Which solvable potential comes closest to a sum of two powers?

In the continuum in three dimensions, H = −∇² + V(r) (ħ = 1, mass ½), with V(r) = r^(5/2) + r. With n radial nodes, bound the levels (n = 0, ℓ = 0), (n = 1, ℓ = 0), (n = 0, ℓ = 2) and (n = 2, ℓ = 0) by pointwise comparison with solvable potentials. Errors, in brackets, are relative to the kinetic energy.

Bounds are rounded outwards (lower ones down, upper ones up). Errors and the gap come from the printed numbers.

Let U be V plus the centrifugal term. If U − W ≥ c everywhere, min–max puts each level above c plus W's level, and U − W ≤ c puts it below. Each c is proved in interval arithmetic, for rounded parameters. Only some of the forms tried are listed. On each side the last is the best, leaving aside any that barely improves on a simpler one. Errors are measured from the middle of the node count's interval.

For n = 0, ℓ = 0, U = r^(5/2) + r, and a validated node count gives 4.2430 < E < 4.2431, with a kinetic energy near 2.03.
- The Coulomb form, W = s(s − 1)/r² − b/r, has the level −b²/(2n + 2s)². With s = 1 and b = 2.28: W = −2.28/r and U − W ≥ 4.196, tightest at r ≈ 0.87. Adding −(2.28/2)² ≈ −1.300 gives E ≥ 2.89 (67%).
- The oscillator form, W = s(s − 1)/r² + b²r², has the level b(4n + 2s + 1). With s = 1 and b = 1.37: W = 1.8769r² and U − W ≥ 0, tightest at r = 0. Adding 1.37·3 ≈ 4.110 gives E ≥ 4.11 (6.6%).
- Pseudoharmonic, with s = 0.99 and b = 1.32: W = −0.0099/r² + 1.7424r² and U − W ≥ 0.2674, tightest at r ≈ 1.0. Adding 1.32·2.98 ≈ 3.9336 gives E ≥ 4.201 (2.1%).
- From below, the search found no gain from moving s away from 1 in the Coulomb form.
- The trigonometric Rosen–Morse form, W = s(s − 1)α²/sin²(αr) − bα cot(αr), has the level −b²/(2n + 2s)² + α²(n + s)² inside a wall at π/α. With α = 1.3, s = 1.41 and b = 2.29: W = 0.976989/sin²(1.3r) − 2.977 cot(1.3r) and U − W ≤ 1.938, tightest at r ≈ 0.53 and 1.5. Adding 1.833² − (2.29/2.82)² ≈ 2.700 gives E ≤ 4.64 (20%).
The gap is 22%. This is how far the two best curves lie from U:
r | 0.26 | 0.54 | 0.94 | 1.4 | 1.9
probability inside r | 2% | 15% | 50% | 85% | 98%
pseudoharmonic, below | 0.056 | 0.013 | 0.001 | 0.042 | 0.321
trigonometric Rosen–Morse, above | 2.059 | 0.007 | 0.165 | 0.017 | 1.331

For n = 1, ℓ = 0, U = r^(5/2) + r, and a validated node count gives 9.757 < E < 9.758, with a kinetic energy near 4.95.
- Oscillator, with s = 1 and b = 1.38: W = 1.9044r² and U − W ≥ −0.038, tightest at r ≈ 1.6. Adding 1.38·7 ≈ 9.660 gives E ≥ 9.62 (2.8%).
- Trigonometric Rosen–Morse, with α = 1.1, s = 1.47 and b = 3.34: W = 0.835989/sin²(1.1r) − 3.674 cot(1.1r) and U − W ≤ 3.706, tightest at r ≈ 0.42 and 2.0. Adding 2.717² − (3.34/4.94)² ≈ 6.925 gives E ≤ 10.64 (18%).

For n = 0, ℓ = 2, U = r^(5/2) + r + 6/r², and a validated node count gives 9.7018 < E < 9.7019, with a kinetic energy near 4.88.
- Oscillator, with s = 3 and b = 1.38: W = 6/r² + 1.9044r² and U − W ≥ −0.0378, tightest at r ≈ 1.6. Adding 1.38·7 ≈ 9.6600 gives E ≥ 9.622 (1.6%).
- Trigonometric Rosen–Morse, with α = 0.82, s = 3.74 and b = 8.65: W = 6.89048624/sin²(0.82r) − 7.093 cot(0.82r) and U − W ≤ 1.743, tightest at r ≈ 1.1 and 2.0. Adding 3.0668² − (8.65/7.48)² ≈ 8.068 gives E ≤ 9.82 (2.4%).

For n = 2, ℓ = 0, U = r^(5/2) + r, and a validated node count gives 15.500 < E < 15.501, with a kinetic energy near 8.03.
- Oscillator, with s = 1 and b = 1.42: W = 2.0164r² and U − W ≥ −0.409, tightest at r ≈ 2.0. Adding 1.42·11 ≈ 15.620 gives E ≥ 15.21 (3.6%).
- Trigonometric Rosen–Morse, with α = 0.91, s = 1.79 and b = 5.98: W = 1.17101621/sin²(0.91r) − 5.4418 cot(0.91r) and U − W ≤ 5.761, tightest at r ≈ 0.47 and 2.5. Adding 3.4489² − (5.98/7.58)² ≈ 11.273 gives E ≤ 17.04 (19%).

By these comparisons, the step from (n = 0, ℓ = 2) up to (n = 1, ℓ = 0) is between −0.2 and 1.1, which leaves their order open.